Do the charges −1, −1.1 and 1.1 bind at masses 1, 2/3 and 4?

In the 3D continuum (ħ = 1), three particles with masses 1, 2/3 and 4 and charges −1, −1.1 and 1.1 have
H = p₁²/2 + 3p₂²/4 + p₃²/8 + 1.1/r₁₂ − 1.1/r₁₃ − 1.21/r₂₃.
E is the bottom of the spectrum at zero total momentum.

Final and intermediate bounds are rounded outwards (lower ones down, upper ones up), with their coefficients rounded in the safe direction and the masses around a fixed centre up. Percentages come from the printed numbers.

1. The threshold. The atom 13 has reduced mass 0.8 and energy −0.484 and the atom 23 has reduced mass 4/7 and energy −14641/35000, so binding means E < −0.484. Far away, particle 2 feels −0.11/r, which guarantees some binding but not how much.

2. One exponential. Any state's mean energy bounds E from above. Put r₁₂ = x + y, r₁₃ = x + z, r₂₃ = y + z, with volume r₁₂r₁₃r₂₃ dx dy dz. For the weight exp(−αx − βy − γz), let Π = αβγ. In units of 1/Π³, the overlap (the integral of 1) is 2(α + β + γ)(αβ + αγ + βγ) − 4Π, and the integral of 1/r₁₂ is 2α²β² + (α + β + γ)Π. By parts, ψ = e^(−F) has ⟨p²⟩ = ⟨∇²F⟩/2. Between two exponentials with exponents a, b and a′, b′ at a particle, its p² gives (a + b)(a′ + b′) − (ab′ + a′b)(1 − cos θ), with θ the angle there, and the integral of 1 − cos θ₁ is 4α²(β + γ). Take ψ = exp(−7r₁₃/2 − r₂₃/2).
ψ² has (α, β, γ) = (7, 1, 8), Π = 56 and overlap 2·16·71 − 4·56 = 2048. 1/r₁₂ gives 2·7² + 896 = 994, 1/r₁₃ gives 2·56² + 896 = 7168 and 1/r₂₃ gives 2·8² + 896 = 1024.
Then p₁² gives (7/2)·7168 = 25088, p₂² gives (1/2)·1024 = 512 and p₃² gives (7/2)·7168 + (1/2)·1024 = 25600. The kinetic energy is (1/2)·25088 + (3/4)·512 + (1/8)·25600 = 16128 and the net attraction is −1.1·994 + 1.1·7168 + 1.21·1024 = 8030.44.
Multiplying the exponents by λ gives ⟨H⟩ ≤ 7.875λ² − 3.92111λ. At λ ≈ 0.2490, E ≤ −3.92111²/(4·7.875) ≤ −0.48809. That is 0.85% below −0.484.

3. Two exponentials. Take ψ = φ + 2χ/3, with φ = exp(r₁₂ − 4r₁₃ − 5r₂₃) and χ = exp(−6r₁₃ − r₂₃).
φ² has (α, β, γ) = (6, 8, 18), Π = 864 and overlap 2·32·300 − 4·864 = 15744. 1/r₁₂ gives 2·48² + 27648 = 32256, 1/r₁₃ gives 2·108² + 27648 = 50976 and 1/r₂₃ gives 2·144² + 27648 = 69120.
Then p₁² gives −32256 + 4·50976 = 171648, p₂² gives −32256 + 5·69120 = 313344 and p₃² gives 4·50976 + 5·69120 = 549504. The kinetic energy is (1/2)·171648 + (3/4)·313344 + (1/8)·549504 = 389520 and the net attraction is −1.1·32256 + 1.1·50976 + 1.21·69120 = 104227.2.
φχ has (α, β, γ) = (9, 5, 16), Π = 720 and overlap 2·30·269 − 4·720 = 13260. 1/r₁₂ gives 2·45² + 21600 = 25650, 1/r₁₃ gives 2·144² + 21600 = 63072 and 1/r₂₃ gives 2·80² + 21600 = 34400. The three 1 − cos θ give 6804, 2500 and 14336.
Then p₁² gives 18·13260 + 6·6804 = 279504, p₂² gives 4·13260 + 2500 = 55540 and p₃² gives 63·13260 − 34·14336 = 347956. The kinetic energy is (1/2)·279504 + (3/4)·55540 + (1/8)·347956 = 449803/2 and the net attraction is −1.1·25650 + 1.1·63072 + 1.21·34400 = 82788.2.
χ² has (α, β, γ) = (12, 2, 14), Π = 336 and overlap 2·28·220 − 4·336 = 10976. 1/r₁₂ gives 2·24² + 9408 = 10560, 1/r₁₃ gives 2·168² + 9408 = 65856 and 1/r₂₃ gives 2·28² + 9408 = 10976.
Then p₁² gives 6·65856 = 395136, p₂² gives 10976 and p₃² gives 6·65856 + 10976 = 406112. The kinetic energy is (1/2)·395136 + (3/4)·10976 + (1/8)·406112 = 256564 and the net attraction is −1.1·10560 + 1.1·65856 + 1.21·10976 = 74106.56.
Relative to φ², the other two have the weights (4/3)·(6/5)³ = 2.304 and (4/9)·(18/7)³ ≈ 7.5568513. The sums are about 129239.0 for the norm, 2846509 for the kinetic energy and 854983.5 for the attraction.
Multiplying the exponents by λ gives ⟨H⟩ ≤ 22.0252λ² − 6.61552λ. At λ ≈ 0.1502, E ≤ −6.61552²/(4·22.0252) ≤ −0.49676.

4. Bazley's lower bound. Since p₃² = (p₁ + p₂)² = 0.4p₁² − 2p₂²/3 + (5/3)(0.6p₁ + p₂)², the kinetic energy is at least that of masses 0.910 and 3/4 around a fixed centre. Without 1.1/r₁₂ the ground state is exp(−1.001r₁₃ − 0.9075r₂₃), at −0.55055 − 0.5490375 = −1.0995875, and the next level is 0.411778125 higher. The bare ground state has ⟨r₁₂⟩ = 3/2.002 + 3/1.815 − (3·1.001² + 7·1.001·0.9075 + 3·0.9075²)/(2·1.9085³) ≤ 2.301, so by Cauchy–Schwarz 1.1/r₁₂ is at least 1.1/2.301 times its projector. That lifts this one state and leaves the next level where it is.
E ≥ −1.0995875 + min(1.1/2.301, 0.411778125) ≥ −0.68781.

Result: −0.68781 ≤ E ≤ −0.49676. The system is bound by at least 0.49676 − 0.484 = 0.01276, or about 2.6% of the atom's binding energy. A large basis gives −0.49983 (uncertified), so the proof finds about 81% of the binding.
Step 3's state has ⟨1/r₁₂⟩ ≤ 0.199, ⟨1/r₁₃⟩ ≈ 0.807 and ⟨1/r₂₃⟩ ≈ 0.269. So it stays below −0.484 while the coefficient of 1/r₁₂ is under 1.1 + 0.01276/0.199 ≥ 1.164.

Second case. Three particles with masses 1, 2/3 and 4 and charges −1, −1.2 and 1.1 have
H = p₁²/2 + 3p₂²/4 + p₃²/8 + 1.2/r₁₂ − 1.1/r₁₃ − 1.32/r₂₃.

1. The threshold. The atom 13 has reduced mass 0.8 and energy −0.484 and the atom 23 has reduced mass 4/7 and energy −2178/4375, so binding means E < −2178/4375 ≈ −0.49783. Far away, particle 1 feels 1/(10r), so any binding has to come from short distances.

2. One exponential. Take ψ = exp(r₁₂/2 − 3r₁₃ − 2r₂₃).
ψ² has (α, β, γ) = (5, 3, 10), Π = 150 and overlap 2·18·95 − 4·150 = 2820. 1/r₁₂ gives 2·15² + 2700 = 3150, 1/r₁₃ gives 2·50² + 2700 = 7700 and 1/r₂₃ gives 2·30² + 2700 = 4500.
Then p₁² gives −(1/2)·3150 + 3·7700 = 21525, p₂² gives −(1/2)·3150 + 2·4500 = 7425 and p₃² gives 3·7700 + 2·4500 = 32100. The kinetic energy is (1/2)·21525 + (3/4)·7425 + (1/8)·32100 = 81375/4 and the net attraction is −1.2·3150 + 1.1·7700 + 1.32·4500 = 10630.
Multiplying the exponents by λ gives ⟨H⟩ ≤ 7.21410λ² − 3.76950λ. At λ ≈ 0.2613, E ≤ −3.76950²/(4·7.21410) ≤ −0.49240. That is 1.1% above −2178/4375.

3. Two exponentials. Take ψ = φ + 2χ/3, with φ = exp(r₁₂ − 10r₁₃ − 4r₂₃) and χ = exp(r₁₂ − 4r₁₃ − 9r₂₃).
φ² has (α, β, γ) = (18, 6, 28), Π = 3024 and overlap 2·52·780 − 4·3024 = 69024. 1/r₁₂ gives 2·108² + 157248 = 180576, 1/r₁₃ gives 2·504² + 157248 = 665280 and 1/r₂₃ gives 2·168² + 157248 = 213696.
Then p₁² gives −180576 + 10·665280 = 6472224, p₂² gives −180576 + 4·213696 = 674208 and p₃² gives 10·665280 + 4·213696 = 7507584. The kinetic energy is (1/2)·6472224 + (3/4)·674208 + (1/8)·7507584 = 4680216 and the net attraction is −1.2·180576 + 1.1·665280 + 1.32·213696 = 797195.52.
φχ has (α, β, γ) = (12, 11, 27), Π = 3564 and overlap 2·50·753 − 4·3564 = 61044. 1/r₁₂ gives 2·132² + 178200 = 213048, 1/r₁₃ gives 2·324² + 178200 = 388152 and 1/r₂₃ gives 2·297² + 178200 = 354618. The three 1 − cos θ give 21888, 18876 and 67068.
Then p₁² gives 27·61044 + 14·21888 = 1954620, p₂² gives 24·61044 + 13·18876 = 1710444 and p₃² gives 182·61044 − 106·67068 = 4000800. The kinetic energy is (1/2)·1954620 + (3/4)·1710444 + (1/8)·4000800 = 2760243 and the net attraction is −1.2·213048 + 1.1·388152 + 1.32·354618 = 639405.36.
χ² has (α, β, γ) = (6, 16, 26), Π = 2496 and overlap 2·48·668 − 4·2496 = 54144. 1/r₁₂ gives 2·96² + 119808 = 138240, 1/r₁₃ gives 2·156² + 119808 = 168480 and 1/r₂₃ gives 2·416² + 119808 = 465920.
Then p₁² gives −138240 + 4·168480 = 535680, p₂² gives −138240 + 9·465920 = 4055040 and p₃² gives 4·168480 + 9·465920 = 4867200. The kinetic energy is (1/2)·535680 + (3/4)·4055040 + (1/8)·4867200 = 3917520 and the net attraction is −1.2·138240 + 1.1·168480 + 1.32·465920 = 634454.4.
Relative to φ², the other two have the weights (4/3)·(28/33)³ ≈ 0.8144623 and (4/9)·(63/52)³ ≈ 0.7903675. The sums are about 161535.7 for the norm, 10024610 for the kinetic energy and 1819419 for the attraction.
Multiplying the exponents by λ gives ⟨H⟩ ≤ 62.0582λ² − 11.2632λ. At λ ≈ 0.09075, E ≤ −11.2632²/(4·62.0582) ≤ −0.51105.

4. Bazley's lower bound. Since p₃² = (p₁ + p₂)² = 0.094p₁² − 47p₂²/453 + (500/453)(0.906p₁ + p₂)², the kinetic energy is at least that of masses 0.978 and 0.679 around a fixed centre. Without 1.2/r₁₂ the ground state is exp(−1.0758r₁₃ − 0.89628r₂₃), at −0.59169 − 0.5915448 = −1.1832348, and the next level is 0.4436586 higher. The bare ground state has ⟨r₁₂⟩ = 3/2.1516 + 3/1.79256 − (3·1.0758² + 7·1.0758·0.89628 + 3·0.89628²)/(2·1.97208³) ≤ 2.245, so by Cauchy–Schwarz 1.2/r₁₂ is at least 1.2/2.245 times its projector.
E ≥ −1.1832348 + min(1.2/2.245, 0.4436586) ≥ −0.73958.

Result: −0.73958 ≤ E ≤ −0.51105. The system is bound by at least 0.51105 − 2178/4375 ≥ 0.01322, or about 2.7% of the atom's binding energy, which step 2's state missed. A large basis gives −0.51722 (uncertified), so the proof finds about 68% of the binding.
Step 3's state has ⟨1/r₁₂⟩ ≤ 0.261, ⟨1/r₁₃⟩ ≈ 0.626 and ⟨1/r₂₃⟩ ≈ 0.489. So it stays below −2178/4375 while the coefficient of 1/r₁₂ is under 1.2 + 0.01322/0.261 ≥ 1.250.